Temple's bound for LiHe₂H₄¹⁰⁺ as a piece of the face-centred cubic lattice

Nuclei 1–7, of charges 1, 1, 2, 3, 1, 2, 1, are fixed at (0,0,0), (0,0,2), (0,1,1), (1,1,2), (2,0,2), (2,1,1) and (2,2,2), in units of 1/√2. An electron in ℝ³, at distances r₁, …, r₇ from them, has H = −½Δ − 1/r₁ − 1/r₂ − 2/r₃ − 3/r₄ − 1/r₅ − 2/r₆ − 1/r₇ in atomic units. We enclose its ground energy E from a trial function's mean ⟨H⟩ and variance σ².

Bounds are rounded outwards (lower ones down, upper ones up), and gaps come from the printed numbers. Each basis's ⟨H⟩ and Eckart's numerator are rounded up, and ρ and Eckart's denominator down.

The point group is C₁, and no two sites are equivalent. The distances, which the sums use unrounded, are
site | to 1 | to 2 | to 3 | to 4 | to 5 | to 6 | to 7 | others' charge/distance, summed | ⟨H⟩ in its 1s orbital
1 | 0 | 1.41 | 1 | 1.73 | 2 | 1.73 | 2.45 | 6.50 | −6.08
2 | 1.41 | 0 | 1 | 1 | 1.41 | 1.73 | 2 | 8.07 | −6.89
3 | 1 | 1 | 0 | 1 | 1.73 | 1.41 | 1.73 | 7.57 | −9.27
4 | 1.73 | 1 | 1 | 0 | 1 | 1 | 1 | 7.58 | −12.0
5 | 2 | 1.41 | 1.73 | 1 | 0 | 1 | 1.41 | 8.07 | −6.89
6 | 1.73 | 1.73 | 1.41 | 1 | 1 | 0 | 1 | 7.57 | −9.27
7 | 2.45 | 2 | 1.73 | 1 | 1.41 | 1 | 0 | 7.77 | −6.68

If ρ is at most the next level, then ⟨(H−E)(H−ρ)⟩ ≥ 0, so E ≥ ⟨H⟩ − σ²/(ρ − ⟨H⟩) once ⟨H⟩ < ρ. Birman–Schwinger with N Sturmian shells on each of the 7 sites and a bounded tail certifies these floors under the first three levels:
N | lowest | second | third | time
2 | −16.2 | −12.8 | −12.7 | 30 ms
4 | −12.8 | −9.35 | −9.30 | 80 ms
6 | −12.5 | −9.10 | −8.89 | 0.4 s
8 | −12.35 | −9.056 | −8.802 | 2.6 s
So take ρ = −9.06.

As a first trial function u, add up
e^(−8r₃²);
3e^(−r₄²) + 10e^(−8r₄²);
e^(−r₆²) + e^(−8r₆²);
−e^(−r₇²).
With T = −½Δ and V = T − H, normalized u has ⟨T⟩ = 4.07, ⟨V⟩ = 15.77, ‖Tu‖² = 56.3, 2⟨Tu,Vu⟩ = 201.2 and ⟨V²⟩ = 310.5. So ⟨H⟩ is in [−11.70, −11.69] and σ² = ‖Hu‖² − ⟨H⟩² ≈ 56.3 − 201.2 + 310.5 − 136.9, from unrounded integrals, is at most 28.8, which gives E ≥ −11.70 − 28.8/2.63 ≥ −22.7.

Now give each site Gaussians with exponents 0.2×2.5ʲ, j = 0–31 for s, 1–10 for p, 1–6 for d and 2–4 for f; the interval integrals take 24 s. Temple uses the Ritz vector, and Lehmann's bound is Temple's maximized over the basis, which grows in j or in angular momentum, whichever gives the smaller σ². The split is the percentage of σ² within 0.04 of a site, from 0.04 to 0.4, and beyond 0.4 (uncertified).
basis | size | ⟨H⟩ | σ² ≤ | split | Temple | Lehmann | its gap/(−E)
s, j≤3 | 28 | −11.77 | 21.1 | 36/53/11 | −19.6 | −17.1 | 43%
s, j≤6 | 49 | −12.16 | 15.7 | 82/14/4 | −17.3 | −15.2 | 25%
s, j≤10 | 77 | −12.18 | 3.93 | 76/8/16 | −13.5 | −13.3 | 9.1%
s, j≤15 | 112 | −12.183 | 1.25 | 25/25/50 | −12.59 | −12.53 | 2.8%
sp, j≤15 | 322 | −12.2840 | 0.331 | 89/4/7 | −12.387 | −12.379 | 0.77%
sp, j≤20 | 357 | −12.2840 | 0.0697 | 47/18/35 | −12.306 | −12.304 | 0.16%
spd, j≤20 | 567 | −12.28542 | 0.0334 | 90/4/6 | −12.2958 | −12.2954 | 0.081%
spd, j≤25 | 602 | −12.28542 | 0.00638 | 49/19/32 | −12.2874 | −12.2873 | 0.015%
spd, j≤31 | 644 | −12.285428 | 0.00352 | 8/34/58 | −12.28652 | −12.28636 | 0.0076%
spdf, j≤31 | 791 | −12.285482 | 0.000776 | 29/30/41 | −12.28573 | −12.28568 | 0.0016%
In the last row Temple's bound is 0.000776/3.23 ≈ 0.00024 under ⟨H⟩, and beats the Sturmian floor −12.35.

Raising the top exponent from 1.8×10⁷ to 1.8×10⁹ divides σ² by 5.2 and lifts Temple's bound by 0.0084, while the unrounded ⟨H⟩ moves by less than 10⁻⁹. A missing cusp costs variance in proportion to (charge × ψ)² at the site. The best ψ has |ψ| = 0.035 at {1}, |ψ| = 0.20 at {2}, |ψ| = 0.48 at {3}, |ψ| = 2.8 at {4}, |ψ| = 0.21 at {5}, |ψ| = 0.51 at {6} and |ψ| = 0.18 at {7}, which, counting every site, predicts shares of <1%, <1%, 1%, 97%, <1%, 1% and <1%; within 0.04 of the sites, the row spd, j≤20 has <1%, <1%, 1%, 97%, <1%, 2% and <1%.

Leaving out some of the 791 functions moves the two unrounded bounds as follows:
left out | ⟨H⟩ rises by | Lehmann falls by
j>10 | 5.6×10⁻⁵ | 0.57
exponents up to 0.5 | 2.0×10⁻⁶ | 1.3×10⁻⁵
p | 0.0042 | 0.034
d | 0.00073 | 0.0051
f | 5.4×10⁻⁵ | 0.00068
those on {1} | 2.4×10⁻⁵ | 0.00024
those on {2} | 0.00059 | 0.0044
those on {3} | 0.0089 | 0.0066
those on {4} | 0.39 | 0.94
those on {5} | 0.00066 | 0.0060
those on {6} | 0.0084 | 0.0096
those on {7} | 0.00053 | 0.0045

The second level's floor from N = 2, −12.8, is under E itself and can't serve as ρ. With ρ = −9.35 from N = 4, Temple's last gap would be 0.00026 in place of 0.00024. Lehmann's method with two levels under ρ = −8.81 gives E ≥ −12.28567. Its floor for the second level, with the second Ritz value, puts that level in [−9.0258, −9.0242], which is [3.2596, 3.2615] above E. By Eckart's inequality, at most (⟨H⟩ − E)/(ρ − E) ≤ 0.00019/3.22 ≤ 6.0×10⁻⁵ of the last Ritz vector's squared norm lies outside the true state. Altogether −12.28567 ≤ E ≤ −12.285482.